A sum of squares for an Ising–XXZ model on a graph of eight sites and 15 bonds

Each site has a spin ½ with Pauli matrices X, Y, Z, and a string is a product of these. Enclose the lowest eigenvalue E₀ of
  (a) H = Z₁Z₂ + Z₁Z₃ + Z₁Z₄ + Z₁Z₅ + Z₁Z₆ + Z₂Z₇ + Z₂Z₈ + Z₃Z₇ + Z₃Z₈ + Z₄Z₇ + Z₄Z₈ + Z₅Z₇ + Z₅Z₈ + Z₆Z₇ + Z₆Z₈ + 2X₃X₇ + 2Y₃Y₇ + 2X₅X₈ + 2Y₅Y₈
  (b) H = −2Z₁Z₂ − 2Z₁Z₃ − 2Z₁Z₄ − 2Z₁Z₅ − 2Z₁Z₆ − 2Z₂Z₇ − 2Z₂Z₈ − 2Z₃Z₇ − 2Z₃Z₈ − 2Z₄Z₇ − 2Z₄Z₈ − 2Z₅Z₇ − 2Z₅Z₈ − 2Z₆Z₇ − 2Z₆Z₈ + X₃X₇ + Y₃Y₇ + X₄X₈ + Y₄Y₈
  (c) H = Z₁Z₂ + Z₁Z₃ + Z₁Z₄ + Z₁Z₅ + Z₁Z₆ + Z₂Z₇ + Z₂Z₈ + Z₃Z₇ + Z₃Z₈ + Z₄Z₇ + Z₄Z₈ + Z₅Z₇ + Z₅Z₈ + Z₆Z₇ + Z₆Z₈ + X₁X₂ + Y₁Y₂ + X₅X₈ + Y₅Y₈

Bounds are rounded outwards (lower ones down, upper ones up). Unless stated otherwise, percentages come from the rounded numbers as printed.

(a) Giving each term its own lowest eigenvalue, E₀ ≥ −23. The aim is to write the energy as a constant plus squares A†A, whose means cannot be negative. H is unchanged by the site permutations (2 4 6), (2 4) and (3 5)(7 8). Average the ground state over the group that these generate, and write ≃ between operators that then have equal means. Then H ≃ 3Z₁Z₂ + 2Z₁Z₃ + 6Z₂Z₇ + 2Z₃Z₇ + 2Z₃Z₈ + 4X₃X₇ + 4Y₃Y₇. In A†A, two strings with real coefficients leave a cross term only if they commute, and a relative factor i reverses that. Take
  A₁ = 1 + Z₃Z₇
    A₁² = 2 + 2Z₃Z₇
  A₂ = 3Z₃Z₇ − 4X₃X₇ − 3iY₃Z₄X₇
    A₂†A₂ = 34 + 24Y₃Y₇ − 24Z₃Z₄ ≃ 34 + 24Y₃Y₇ − 24Z₂Z₃
  A₃ = 12 + 2Z₁Z₃ + 2Z₅Z₇ + 6Z₆Z₇ + 4X₃X₇ + 3Y₃Y₇
    A₃² = 213 + 48Z₁Z₃ + 48Z₅Z₇ + 144Z₆Z₇ + 96X₃X₇ + 72Y₃Y₇ + 8Z₁Z₃Z₅Z₇ + 24Z₁Z₃Z₆Z₇ + 24Z₅Z₆ − 24Z₃Z₇ ≃ 213 + 48Z₁Z₃ + 48Z₃Z₈ + 144Z₂Z₇ + 96X₃X₇ + 72Y₃Y₇ + 8Z₁Z₃Z₅Z₇ + 24Z₁Z₂Z₃Z₇ + 24Z₂Z₃ − 24Z₃Z₇
Let W = 36A₁² + A₂†A₂ + A₃², and compare it with the energy term by term:
operator | coefficient in W | in 24H
Z₁Z₂ | 0 | 72
Z₁Z₃ | 48 | 48
Z₂Z₇ | 144 | 144
Z₃Z₇ | 36·2 − 24 = 48 | 48
Z₃Z₈ | 48 | 48
X₃X₇ | 96 | 96
Y₃Y₇ | 24 + 72 = 96 | 96
Z₂Z₃ | −24 + 24 = 0 | 0
Z₁Z₃Z₅Z₇ | 8 | 0
Z₁Z₂Z₃Z₇ | 24 | 0
1 | 36·2 + 34 + 213 = 319 | 0
So 24H ≃ W − 319 + 72Z₁Z₂ − 8Z₁Z₃Z₅Z₇ − 24Z₁Z₂Z₃Z₇. As ⟨W⟩ ≥ 0 and no string's mean exceeds 1 in size, E₀ ≥ (−319 − 72 − 8 − 24)/24 = −141/8 = −17.625.

For an upper bound, take these blocks side by side (unnormalized, with Z = 1 on ↑):
  |↓↑⟩ on sites 1 and 4, with ⟨Z₁⟩ = ⟨Z₁Z₄⟩ = −1, ⟨Z₄⟩ = 1
  3|↑↑↓⟩ − |↑↓↑⟩ on sites 2, 3 and 7, with ⟨Z₂⟩ = 1, ⟨Z₃⟩ = 4/5, ⟨Z₇⟩ = ⟨Z₂Z₇⟩ = −4/5, ⟨X₃X₇⟩ = ⟨Y₃Y₇⟩ = −3/5, ⟨Z₃Z₇⟩ = −1
  3|↑↑↓⟩ − |↓↑↑⟩ on sites 5, 6 and 8, with ⟨Z₅⟩ = 4/5, ⟨Z₆⟩ = 1, ⟨Z₈⟩ = ⟨Z₆Z₈⟩ = −4/5, ⟨X₅X₈⟩ = ⟨Y₅Y₈⟩ = −3/5, ⟨Z₅Z₈⟩ = −1
A term's mean is the product of its parts' means in the blocks. This gives ⟨H⟩ = −1 + (−1)·(4/5) − 1 + (−1)·(4/5) − 1 − 4/5 − 4/5 − 1 + (4/5)·(−4/5) − 4/5 − 4/5 + (4/5)·(−4/5) − 1 − 4/5 − 4/5 + 2·(−3/5) + 2·(−3/5) + 2·(−3/5) + 2·(−3/5) = −17.48.

Hence −17.625 ≤ E₀ ≤ −17.48, a gap of 0.83% of the trial energy's depth below the spectrum's mean (at 0). Numerically (uncertified) E₀ ≈ −17.5048, so the lower bound has 83% of the slack. Of the unrounded lower bound's slack in the ground state, in shares rounded to add up, the squares in turn hold 0%, 19%, 28%, and the leftover terms 53%.

(b) Term by term, E₀ ≥ −34. H is unchanged by the site permutations (2 5 6), (2 5) and (3 4)(7 8). Average the ground state over the group that these generate, and write ≃ between operators that then have equal means. Then H ≃ −6Z₁Z₂ − 4Z₁Z₃ − 12Z₂Z₇ − 4Z₃Z₇ − 4Z₃Z₈ + 2X₃X₇ + 2Y₃Y₇. Take
  A₁ = 1 − Z₂Z₇ + 2iZ₂Y₃X₇ − 2iZ₂X₃Y₇
    A₁†A₁ = 10 − 2Z₂Z₇ + 4Y₃Y₇ + 4X₃X₇ − 8Z₃Z₇
Let W = A₁†A₁:
operator | in W | in 2H
Z₁Z₂ | 0 | −12
Z₁Z₃ | 0 | −8
Z₂Z₇ | −2 | −24
Z₃Z₇ | −8 | −8
Z₃Z₈ | 0 | −8
X₃X₇ | 4 | 4
Y₃Y₇ | 4 | 4
1 | 10 | 0
So 2H ≃ W − 10 − 12Z₁Z₂ − 8Z₁Z₃ − 22Z₂Z₇ − 8Z₃Z₈. Thus E₀ ≥ (−10 − 12 − 8 − 22 − 8)/2 = −30.

For an upper bound, take the uniform mixture with Z₁Z₂ = Z₁Z₃ = Z₁Z₆ = Z₂Z₇ = Z₄Z₇ = Z₅Z₈ = Z₆Z₈ = 1. Only products of the fixed strings have nonzero means, so ⟨Z₁Z₄⟩ = ⟨Z₁Z₅⟩ = ⟨Z₂Z₈⟩ = ⟨Z₃Z₇⟩ = ⟨Z₃Z₈⟩ = ⟨Z₄Z₈⟩ = ⟨Z₅Z₇⟩ = ⟨Z₆Z₇⟩ = 1, ⟨X₃X₇⟩ = ⟨Y₃Y₇⟩ = ⟨X₄X₈⟩ = ⟨Y₄Y₈⟩ = 0. This gives ⟨H⟩ = −2 − 2 − 2 − 2 − 2 − 2 − 2 − 2 − 2 − 2 − 2 − 2 − 2 − 2 − 2 = −30. The bounds meet, so E₀ = −30.

(c) Term by term, E₀ ≥ −19. H is unchanged by the site permutations (3 4 6), (3 4) and (1 8)(2 5). Average the ground state over the group that these generate, and write ≃ between operators that then have equal means. Then H ≃ 2Z₁Z₂ + 6Z₁Z₃ + 2Z₁Z₅ + 2Z₂Z₇ + 3Z₃Z₇ + 2X₁X₂ + 2Y₁Y₂. Take
  A₁ = Y₁Y₂ − iY₁X₂Z₃
    A₁†A₁ = 2 − 2Z₂Z₃
  A₂ = 5 + 3Z₁Z₄ + Z₁Z₅ + Z₂Z₇ + X₁X₂ + Y₁Y₂
    A₂² = 38 + 30Z₁Z₄ + 10Z₁Z₅ + 10Z₂Z₇ + 10X₁X₂ + 10Y₁Y₂ + 6Z₄Z₅ + 6Z₁Z₂Z₄Z₇ + 2Z₁Z₂Z₅Z₇ − 2Z₁Z₂ ≃ 38 + 30Z₁Z₃ + 10Z₁Z₅ + 10Z₂Z₇ + 10X₁X₂ + 10Y₁Y₂ + 6Z₂Z₃ + 6Z₁Z₂Z₃Z₇ + 2Z₁Z₂Z₅Z₇ − 2Z₁Z₂
Let W = 3A₁†A₁ + A₂²:
operator | in W | in 5H
Z₁Z₂ | −2 | 10
Z₁Z₃ | 30 | 30
Z₁Z₅ | 10 | 10
Z₂Z₇ | 10 | 10
Z₃Z₇ | 0 | 15
X₁X₂ | 10 | 10
Y₁Y₂ | 10 | 10
Z₂Z₃ | 3·(−2) + 6 = 0 | 0
Z₁Z₂Z₃Z₇ | 6 | 0
Z₁Z₂Z₅Z₇ | 2 | 0
1 | 3·2 + 38 = 44 | 0
So 5H ≃ W − 44 + 12Z₁Z₂ + 15Z₃Z₇ − 6Z₁Z₂Z₃Z₇ − 2Z₁Z₂Z₅Z₇. Thus E₀ ≥ (−44 − 12 − 15 − 6 − 2)/5 = −79/5 = −15.8.

For an upper bound, take these blocks side by side:
  |↑↓↑⟩ − 6|↓↑↑⟩ on sites 1, 2 and 4, with ⟨Z₁⟩ = ⟨Z₁Z₄⟩ = −35/37, ⟨Z₂⟩ = 35/37, ⟨Z₄⟩ = 1, ⟨X₁X₂⟩ = ⟨Y₁Y₂⟩ = −12/37, ⟨Z₁Z₂⟩ = −1
  |↑↓⟩ on sites 3 and 7, with ⟨Z₃⟩ = 1, ⟨Z₇⟩ = ⟨Z₃Z₇⟩ = −1
  6|↑↑↓⟩ − |↓↑↑⟩ on sites 5, 6 and 8, with ⟨Z₅⟩ = 35/37, ⟨Z₆⟩ = 1, ⟨Z₈⟩ = ⟨Z₆Z₈⟩ = −35/37, ⟨X₅X₈⟩ = ⟨Y₅Y₈⟩ = −12/37, ⟨Z₅Z₈⟩ = −1
This gives ⟨H⟩ = −1 − 35/37 − 35/37 + (−35/37)·(35/37) − 35/37 + (35/37)·(−1) + (35/37)·(−35/37) − 1 − 35/37 − 1 − 35/37 + (35/37)·(−1) − 1 − 1 − 35/37 − 12/37 − 12/37 − 12/37 − 12/37 ≤ −15.6544.

Hence −15.8 ≤ E₀ ≤ −15.6544, a gap of 0.93% of the trial energy's depth below the spectrum's mean (at 0). Numerically E₀ ≈ −15.6570, so the lower bound has 98% of the slack. The squares hold 45%, 40%, and the leftover terms 15%.